Foreseeing from small pieces where a 2-RDM bound needs help: 6 electrons in 6 orbitals of 2-azetidinone with its C2–C3 bond stretched to 2.10 Å

2-azetidinone (C₃H₅NO, SMILES O=C1CCN1, with its heavy atoms numbered from the left), with its C2–C3 bond stretched from 1.53 to 2.10 Å. Bond lengths in Å: O–C2 1.18; C2–N 1.32. We keep 6 electrons in 6 localized RHF/6-31G orbitals, and freeze the other 32. Filled in the mean field: 1 = σ(C2–N), 2 = π(O–C2), 3 = σ(C2–C3). Empty: 4 = σ*(C2–C3), 5 = π*(O–C2–N), 6 = σ*(C2–N).

H = Σ h_pq E_pq + ½ Σ (pq|rs)(E_pq E_rs − δ_qr E_ps), where E_pq = a_p†a_q + b_p†b_q, and a and b annihilate up and down electrons. Our bounds are for this finite model, defined by these rounded integrals, with h_pq = h_qp, (pq|rs) = (qp|rs) = (rs|pq) and all others zero. Repulsion integrals under 10 were replaced by their mean field. All energies are in millihartree.
h11 = −3230, h22 = −2414, h33 = −2292, h44 = −2024, h55 = −2244, h66 = −1960, h13 = −171, h14 = −12, h16 = −182, h25 = 172, h34 = −402, h36 = −45, h46 = 21
(11|11) = 798, (11|22) = 332, (11|33) = 371, (11|44) = 387, (11|55) = 485, (11|66) = 710, (22|22) = 628, (22|33) = 290, (22|44) = 345, (22|55) = 485, (22|66) = 368, (33|33) = 512, (33|44) = 482, (33|55) = 369, (33|66) = 373, (44|44) = 496, (44|55) = 403, (44|66) = 400, (55|55) = 532, (55|66) = 504, (66|66) = 690
(13|13) = 14, (14|14) = 20, (15|15) = 25, (16|16) = 162, (25|25) = 130, (34|34) = 149, (35|35) = 22, (36|36) = 15, (45|45) = 22, (46|46) = 28, (56|56) = 34
(11|13) = 13, (11|14) = −33, (11|16) = −38, (11|25) = −93, (11|34) = 107, (11|36) = 41, (11|46) = 35, (22|16) = 61, (22|25) = 116, (22|34) = 90, (22|36) = −10, (22|46) = −48, (33|13) = 25, (33|14) = 33, (33|16) = 49, (33|25) = −62, (33|34) = 21, (33|46) = 15, (44|13) = 20, (44|14) = 27, (44|16) = 60, (44|25) = −42, (44|34) = 30, (55|13) = 22, (55|16) = 62, (55|25) = −26, (55|34) = 123, (55|36) = 10, (55|46) = −14, (66|13) = 11, (66|14) = −29, (66|16) = −18, (66|25) = −82, (66|34) = 119, (66|36) = 29, (66|46) = 18
(12|15) = −12, (12|56) = −13, (13|14) = 13, (13|16) = 18, (13|34) = 22, (14|16) = 21, (15|26) = −11, (15|35) = 13, (15|45) = 11, (15|56) = 19, (16|25) = −20, (16|34) = 40, (16|36) = −11, (16|46) = −27, (23|35) = −12, (23|45) = −11, (24|35) = −10, (25|34) = −28, (25|46) = −20, (26|56) = −14, (34|46) = −13, (35|45) = 21, (35|56) = 13, (36|46) = 17

We want to raise a lower bound on the energy E of the lowest singlet. In a large molecule, trying every condition would be too slow. Can small pieces of it, as in the method of increments, tell us which to add? The variational 2-RDM (two-electron reduced density matrix) lower bound, or bootstrap, is a semidefinite program. Its unknowns are the one- and two-body moments (expectation values), and it minimizes ⟨H⟩ under conditions that the true state meets. The moments that it finds, the minimizer, need not be those of any state. They can be taken real, and averaged over spin rotations and the changes of orbitals' signs that leave H unchanged. We start with the sum rules ⟨N⟩ = 6, ⟨E_pq N⟩ = 6⟨E_pq⟩ and ⟨S²⟩ = 0, and with ⟨O†O⟩ ≥ 0 for every O that removes two electrons (the P condition), adds two (Q) or moves one (G). At each step we try several further conditions, and keep the cheapest that gains at least two thirds as much as the best.

For orbital 1, say, α1 = a1†a1, β1 = b1†b1, α1′ = 1 − α1, n1 = E11, m1 = 2 − n1, S1 is its spin, and d1 projects on double occupation. A configuration lists the number of electrons in each orbital. The upper bound comes from a trial state, here the lowest singlet eigenvector, at −10050.953. Its main configurations, with their weights rounded down, are 222000 94.0%, 220200 3.1%, 202020 1.5%, 022002 0.36%, 211110 0.25%, 212010 0.25%. Numbers are computed in floating point unless they are called proved. Proved bounds are rounded outwards. Unproved energies and gains can be off by 1 in their last digit, as we round them so that they add up. Working uses the printed numbers, an expectation value given without working uses the unrounded moments, and a 0 may be a small number rounded.

We group each empty orbital with the filled one with which it has the largest exchange integral (pq|pq), which gives {1,6}, {2,5} and {3,4}. A piece is a few of these groups, with the other orbitals frozen at their mean-field occupations. P, Q and G are exact for two electrons or two holes, so the error starts with pairs of groups. We compare them with the lowest singlet of each such piece that has two to four empty orbitals.
piece | filled orbitals | largest integral that excites both | gap
{1,2,5,6} | σ(C2–N) and π(O–C2) | (16|25) = −20 | 1.303
{1,3,4,6} | σ(C2–N) and σ(C2–C3) | (16|34) = 40 | 0.314
{2,3,4,5} | π(O–C2) and σ(C2–C3) | (25|34) = −28 | 2.357
If these errors simply added, the whole bound's would be 3.974.

Step 1. P, Q and G give −10056.519, which leaves a gap of 5.566. We show a few of the moments, rounded, in units of 10⁻⁴. We mostly pick ones that differ a lot from the trial state's, or that a test below depends on.
moment | meaning | trial state | minimizer
d4 | σ*(C2–C3) doubly occupied | 333 | 368
m2m3 | holes in π(O–C2) times holes in σ(C2–C3) | 57 | 270
m2n4 | holes in π(O–C2) times electrons in σ*(C2–C3) | 57 | 294
n4n5 | electrons in σ*(C2–C3) times electrons in π*(O–C2–N) | 57 | 285
E52² | a pair from π(O–C2) to π*(O–C2–N) | −2514 | −2695
E61² | a pair from σ(C2–N) to σ*(C2–N) | −1245 | −1395
E32E54 | electrons from π(O–C2) to σ(C2–C3) and from σ*(C2–C3) to π*(O–C2–N) | 309 | 412
Against the trial state, the minimizer changes the terms of H that move no electrons by +7.62. Among the others, it saves most on moving a pair from σ(C2–N) to σ*(C2–N) (−2.44), then a pair from π(O–C2) to π*(O–C2–N) (−2.35), then a pair from σ(C2–C3) to σ*(C2–C3) (−1.82).
With K = n4 + n5 + n6 electrons excited, ⟨K(K − 1)⟩/⟨K⟩ would be 1 for double excitations alone. It is 1.05 in the trial state and 1.65 in the minimizer, whose excitations come in larger bunches.

To find the numbered tests, we scan thousands of simple inequalities at the minimizer, and pick a few that it breaks, favouring short ones with a large estimated gain.

Erdahl's T2 condition is ⟨O†O + OO†⟩ ≥ 0 for any sum O of products of a creator followed by two annihilators. The three-body terms cancel.
(1) This tests the amplitude for moving two electrons from π(O–C2) and σ*(C2–C3) to σ(C2–C3) and π*(O–C2–N) with the T2 operators u = b4†a4b5, v = a3†a2a4 and w = b3†b2a4, writing (u,v) for ⟨u†v + vu†⟩.
(u,u) = ⟨α4β4′β5 + α4′β4β5′⟩ = ⟨½ n4 − d4 − ⅔ S4·S5⟩ = ½(743) − 368 − ⅔(−2) ≈ 4.8
(v,v) = ⟨α2α3′α4 + α2′α3α4′⟩ = ⟨½ m2 − ¼ m2m3 − ¼ m2n4 + ¼ m3n4 − ⅓ S2·S3 + ⅓ S2·S4 − ⅓ S3·S4⟩ = ½(448) − ¼(270) − ¼(294) + ¼(1460) − ⅓(−15) + ⅓(7) − ⅓(−7) ≈ 458
(w,w) = ⟨β2β3′α4 + β2′β3α4′⟩ = ⟨½ m2 − ¼ m2m3 − ¼ m2n4 + ¼ m3n4 − ⅓ S2·S3 − ⅓ S2·S4 + ⅓ S3·S4⟩ = ½(448) − ¼(270) − ¼(294) + ¼(1460) − ⅓(−15) − ⅓(7) + ⅓(−7) ≈ 448
(u,v) = ⟨−a3†b5†b4a2⟩ = ⟨−⅓ E32E54 − ⅙ E52E34⟩ = −⅓(412) − ⅙(−218) = −101
(u,w) = ⟨−b3†b5†b4b2⟩ = ⟨−⅙ E32E54 + ⅙ E52E34⟩ = −⅙(412) + ⅙(−218) = −105
(v,w) = ⟨a2†b3†b2a3⟩ = ⟨−⅔ S2·S3⟩ = −⅔(−15) = 10
For O = 5u + v + w, (O,O) = 25(4.8) + 458 + 448 + 10(−101) + 10(−105) + 2(10) = −1014, which is impossible. The trial state gives 278.

T1 is like T2, but for products of three annihilators. Braces limit O to some orbitals. Doublet or quartet limits O to that spin. We can ask that a few orbitals have a positive reduced density matrix, with only the electron numbers and spins that the other orbitals can complete. Its higher moments are new unknowns, shared with any other condition on those orbitals.
A condition's cost is its number of Lagrange multipliers: one for an equation or inequality, and r(r + 1)/2 for each spin block with r rows, which makes 2034 for P, Q and G. Its gain is the rise in the bound when we add it and solve again. Its gain in its piece is defined in the same way, for the piece made of its own orbitals, with the conditions kept so far that lie there.
condition | cost | gain in its piece | gain
T1 on {1,2,5,6} | 220 | 1.295 | 0.490
T1 on {1,3,4,6} | 220 | 0.296 | 0.846
quartet T2 on {1,2,5,6} | 300 | 1.295 | 0.501
quartet T2 on {2,3,4,5} | 300 | 2.283 | 1.349
density matrix of {1,3,4,6} | 860 | 0.314 | 1.499
density matrix of {2,3,4,5} | 860 | 2.357 | 1.628
We keep quartet T2 on {2,3,4,5}, and the gap falls to 4.217.

Step 2.
moment | meaning | trial state | minimizer
m1m2 | holes in σ(C2–N) times holes in π(O–C2) | 8 | 125
m1n5 | holes in σ(C2–N) times electrons in π*(O–C2–N) | 15 | 142
E52² | a pair from π(O–C2) to π*(O–C2–N) | −2514 | −2603
E61² | a pair from σ(C2–N) to σ*(C2–N) | −1245 | −1403
E64m2 | an electron from σ*(C2–C3) to σ*(C2–N), times holes in π(O–C2) | −2 | −105
⟨K(K − 1)⟩/⟨K⟩ is 1.52, against 1.05 in the trial state.

The negative eigenvalues of the whole T1 matrix, over spin orbitals, add up to −1150 in those units, with most weight on products of the orbitals 156 (12%), 234 (10%), 126 (8%) and 345 (8%). Those of T2 add up to −4935, led by 2†16 (4%), 2†15 (4%), 5†25 (3%) and 1†15 (3%).

(2) This tests the amplitude for moving an electron from σ*(C2–C3) to σ*(C2–N) with the T2 operators u = b2†a1a6, v = b2†a1a4 and w = b2†a3a6.
(u,u) = ⟨α1β2′α6 + α1′β2α6′⟩ = ⟨½ m1 − ¼ m1m2 − ¼ m1n6 + ¼ m2n6 + ⅓ S1·S2 + ⅓ S1·S6 + ⅓ S2·S6⟩ = 1
(v,v) = ⟨α1β2′α4 + α1′β2α4′⟩ = ⟨½ m1 − ¼ m1m2 − ¼ m1n4 + ¼ m2n4 + ⅓ S1·S2 + ⅓ S1·S4 + ⅓ S2·S4⟩ = 55
(w,w) = ⟨β2′α3α6 + β2α3′α6′⟩ = ⟨½ m3 − ¼ m2m3 + ¼ m2n6 − ¼ m3n6 + ⅓ S2·S3 + ⅓ S2·S6 + ⅓ S3·S6⟩ = 321
(u,v) = ⟨−a6†a4α1′ + a6†a4β2′⟩ = ⟨−⅙ E64m1 + ⅓ E64m2 − ⅙ E61E14 − ⅙ E62E24⟩ = −31
(u,w) = ⟨−a3†a1 + a3†a1β2′ + a3†a1α6⟩ = ⟨−½ E31 + ⅓ E31m2 + ⅙ E31n6 − ⅙ E32E21 − ⅙ E61E36⟩ = −52
(v,w) = ⟨a3†a6†a4a1⟩ = ⟨⅙ E31E64 − ⅙ E61E34⟩ = −36
For O = 5u + 2v + w, (O,O) = 25(1) + 4(55) + 321 + 20(−31) + 10(−52) + 4(−36) = −718, which is impossible. The trial state gives 201.

T2′ extends T2 by letting each of its two squares add its own single annihilators, on any of the same orbitals, to O.
condition | cost | gain in its piece | gain
T1 on {1,2,5,6} | 220 | 1.295 | 0.398
quartet T2 on {1,3,4,6} | 300 | 0.296 | 0.643
density matrix of {2,3,4,5} | 860 | 0.074 | 0.279
T2′ on {1,2,5,6} | 2928 | 1.303 | 0.577
T2′ on {1,3,4,6} | 2928 | 0.314 | 1.244
T2′ on {2,3,4,5} | 2928 | 0.069 | 0.057
The last addition has cut the gain of the density matrix of {2,3,4,5} from 1.628 to 0.279. We keep T2′ on {1,3,4,6}, and the gap falls to 2.973.

Step 3.
moment | meaning | trial state | minimizer
m1m2 | holes in σ(C2–N) times holes in π(O–C2) | 8 | 132
m1n5 | holes in σ(C2–N) times electrons in π*(O–C2–N) | 15 | 141
n4n5 | electrons in σ*(C2–C3) times electrons in π*(O–C2–N) | 57 | 196
E61² | a pair from σ(C2–N) to σ*(C2–N) | −1245 | −1350
E64n5 | an electron from σ*(C2–C3) to σ*(C2–N), times electrons in π*(O–C2–N) | −2 | −114
⟨K(K − 1)⟩/⟨K⟩ is 1.46, against 1.05 in the trial state.

(3) This tests the amplitude for moving an electron from σ*(C2–C3) to σ*(C2–N) with the T2 operators u = b5†a3a4, v = b5†a3a6 and w = b5†a1a4.
(u,u) = ⟨α3α4β5′ + α3′α4′β5⟩ = ⟨½ n4 − ¼ m3n4 + ¼ m3n5 − ¼ n4n5 + ⅓ S3·S4 + ⅓ S3·S5 + ⅓ S4·S5⟩ = 3
(v,v) = ⟨α3β5′α6 + α3′β5α6′⟩ = ⟨½ n6 + ¼ m3n5 − ¼ m3n6 − ¼ n5n6 + ⅓ S3·S5 + ⅓ S3·S6 + ⅓ S5·S6⟩ = 67
(w,w) = ⟨α1α4β5′ + α1′α4′β5⟩ = ⟨½ n4 − ¼ m1n4 + ¼ m1n5 − ¼ n4n5 + ⅓ S1·S4 + ⅓ S1·S5 + ⅓ S4·S5⟩ = 330
(u,v) = ⟨a6†a4 − a6†a4α3′ − a6†a4β5⟩ = ⟨½ E64 − ⅙ E64m3 − ⅓ E64n5 − ⅙ E63E34 − ⅙ E54E65⟩ = 33
(u,w) = ⟨a3†a1α4 − a3†a1β5⟩ = ⟨⅙ E31n4 − ⅓ E31n5 − ⅙ E41E34 − ⅙ E51E35⟩ = 59
(v,w) = ⟨a3†a6†a4a1⟩ = ⟨⅙ E31E64 − ⅙ E61E34⟩ = −38
For O = 5u − 2v − w, (O,O) = 25(3) + 4(67) + 330 − 20(33) − 10(59) + 4(−38) = −729, which is impossible. The trial state gives 191.

condition | cost | gain in its piece | gain
T1 on {1,2,5,6} | 220 | 1.295 | 0.310
T1 on {1,3,4,6} | 220 | 0.000 | 0.021
quartet T2 on {1,3,4,6} | 300 | 0.000 | 0.000
density matrix of {2,3,4,5} | 860 | 0.074 | 0.532
T2′ on {1,2,5,6} | 2928 | 1.303 | 0.477
T2′ on {2,3,4,5} | 2928 | 0.069 | 0.184
The last addition has raised the gain of the density matrix of {2,3,4,5} from 0.279 to 0.532. We keep the density matrix of {2,3,4,5}, and the gap falls to 2.441.

Step 4.
moment | meaning | trial state | minimizer
d6 | σ*(C2–N) doubly occupied | 41 | 48
m1m2 | holes in σ(C2–N) times holes in π(O–C2) | 8 | 136
m1n5 | holes in σ(C2–N) times electrons in π*(O–C2–N) | 15 | 146
E61² | a pair from σ(C2–N) to σ*(C2–N) | −1245 | −1329
E64m2 | an electron from σ*(C2–C3) to σ*(C2–N), times holes in π(O–C2) | −2 | −78
Against the trial state, the minimizer changes the terms of H that move no electrons by +4.58. Among the others, it saves most on moving a pair from σ(C2–N) to σ*(C2–N) (−1.37), then a pair from σ(C2–C3) to σ*(C2–C3) (−0.92), then a pair from π(O–C2) to π*(O–C2–N) (−0.87).
⟨K(K − 1)⟩/⟨K⟩ is 1.32, against 1.05 in the trial state.

The negative eigenvalues of T1 add up to −777, led by 156 (14%), 234 (12%), 145 (9%) and 236 (9%). Those of T2 add up to −3140, led by 2†15 (6%), 5†26 (5%), 2†16 (4%) and 5†25 (4%).

(4) This tests the amplitude for moving an electron from σ*(C2–C3) to σ*(C2–N) with the T2 operators u = b6†b2a6, v = b4†b2a6 and w = b6†b1a5.
(u,u) = ⟨β2α6β6′ + β2′α6′β6⟩ = ⟨½ n6 − d6 − ⅔ S2·S6⟩ = ½(112) − 48 − ⅔(5) ≈ 4.7
(v,v) = ⟨β2β4′α6 + β2′β4α6′⟩ = ⟨½ n6 + ¼ m2n4 − ¼ m2n6 − ¼ n4n6 − ⅓ S2·S4 − ⅓ S2·S6 + ⅓ S4·S6⟩ = ½(112) + ¼(94) − ¼(127) − ¼(34) − ⅓(2) − ⅓(5) + ⅓(−1) ≈ 37
(w,w) = ⟨β1α5β6′ + β1′α5′β6⟩ = ⟨½ n5 − ¼ m1n5 + ¼ m1n6 − ¼ n5n6 − ⅓ S1·S5 − ⅓ S1·S6 + ⅓ S5·S6⟩ = ½(422) − ¼(146) + ¼(208) − ¼(131) − ⅓(6) − ⅓(−8) + ⅓(−7) ≈ 192
(u,v) = ⟨b6†b4β2′ − b6†b4α6⟩ = ⟨−½ E64n6 + ⅙ E64m2 + ⅙ E62E24⟩ = −½(11) + ⅙(−78) + ⅙(−36) = −24.5
(u,w) = ⟨a6†b2†b1a5⟩ = ⟨⅓ E21E65 + ⅙ E61E25⟩ = ⅓(132) + ⅙(−64) ≈ 33
(v,w) = 0
For O = 5u + 2v − w, (O,O) = 25(4.7) + 4(37) + 192 + 20(−24.5) − 10(33) − 4(0) = −362.5, which is impossible. The trial state gives 356.

condition | cost | gain in its piece | gain
T1 on {2,3,4,5} | 220 | 0.000 | 0.000
quartet T2 on {1,2,5,6} | 300 | 1.295 | 0.379
density matrix of {1,2,5,6} | 860 | 1.303 | 0.881
density matrix of {1,3,4,6} | 860 | 0.000 | 0.259
T2′ on {1,2,5,6} | 2928 | 1.303 | 0.498
T2′ on {2,3,4,5} | 2928 | 0.000 | 0.000
We keep the density matrix of {1,2,5,6}, and the gap falls to 1.560.

Step 5.
moment | meaning | trial state | minimizer
n5 | electrons in π*(O–C2–N) | 390 | 422
m1m2 | holes in σ(C2–N) times holes in π(O–C2) | 8 | 37
m1n5 | holes in σ(C2–N) times electrons in π*(O–C2–N) | 15 | 48
m1n6 | holes in σ(C2–N) times electrons in σ*(C2–N) | 175 | 189
E43² | a pair from σ(C2–C3) to σ*(C2–C3) | −3540 | −3591

(5) This tests the amplitude for moving an electron from σ(C2–N) to σ(C2–C3) with the T2 operators u = b2†a1a6, v = b2†a3a6 and w = b3†a2a6.
(u,u) = ⟨α1β2′α6 + α1′β2α6′⟩ = ⟨½ m1 − ¼ m1m2 − ¼ m1n6 + ¼ m2n6 + ⅓ S1·S2 + ⅓ S1·S6 + ⅓ S2·S6⟩ = 5
(v,v) = ⟨β2′α3α6 + β2α3′α6′⟩ = ⟨½ m3 − ¼ m2m3 + ¼ m2n6 − ¼ m3n6 + ⅓ S2·S3 + ⅓ S2·S6 + ⅓ S3·S6⟩ = 333
(w,w) = ⟨α2β3′α6 + α2′β3α6′⟩ = ⟨½ m2 − ¼ m2m3 − ¼ m2n6 + ¼ m3n6 + ⅓ S2·S3 + ⅓ S2·S6 + ⅓ S3·S6⟩ = 177
(u,v) = ⟨−a3†a1 + a3†a1β2′ + a3†a1α6⟩ = ⟨−½ E31 + ⅓ E31m2 + ⅙ E31n6 − ⅙ E32E21 − ⅙ E61E36⟩ = −42
(u,w) = ⟨−a1†b3†b2a2⟩ = ⟨−½ E12E32⟩ = −21
(v,w) = ⟨−a3†b3†b2a2⟩ = ⟨−½ E32²⟩ = −16
For O = 9u + v + w, (O,O) = 81(5) + 333 + 177 + 18(−42) + 18(−21) + 2(−16) = −251, which is impossible. The trial state gives 274.

condition | cost | gain in its piece | gain
T1 on {1,2,5,6} | 220 | 0.000 | 0.000
density matrix of {1,3,4,6} | 860 | 0.000 | 0.494
T2′ on {1,2,5,6} | 2928 | 0.000 | 0.000
The last addition has raised the gain of the density matrix of {1,3,4,6} from 0.259 to 0.494. We keep the density matrix of {1,3,4,6}, and the gap falls to 1.066.

In one more step we solve with 5 conditions, but find none that narrows the gap, so we stop.

At three of the five steps, a condition with the largest gain in its piece also gained most in the whole. But at two of those steps it shared that largest gain with one that did worse in the whole. These five additions cost 5808. Leaving out each addition in turn would lose 0.000, 0.000, 0.551, 1.116 and 0.494. So T2′ on {1,3,4,6}, for one, could now be dropped. For comparison, P, Q and G would leave 0.874 with all of T1 at a cost of 2695, or 0.095 with all of T2′ at a cost of 30201.

For the conditions that we kept, the Lagrange multipliers write H as a constant plus terms with nonnegative expectation values (a sum-of-squares certificate, too long to print). Rounding them and the trial state, checking in exact arithmetic and rounding the result outwards proves −10052.020 ≤ E ≤ −10050.952.
Evaluating the certificate in the trial state shows where the remaining gap is, rounded so as to add up: 0.082 in P, 0.078 in Q, 0.512 in G, 0.125 in the density matrix of {2,3,4,5}, 0.175 in the density matrix of {1,2,5,6} and 0.094 in the density matrix of {1,3,4,6}. The other conditions have under 0.001 each.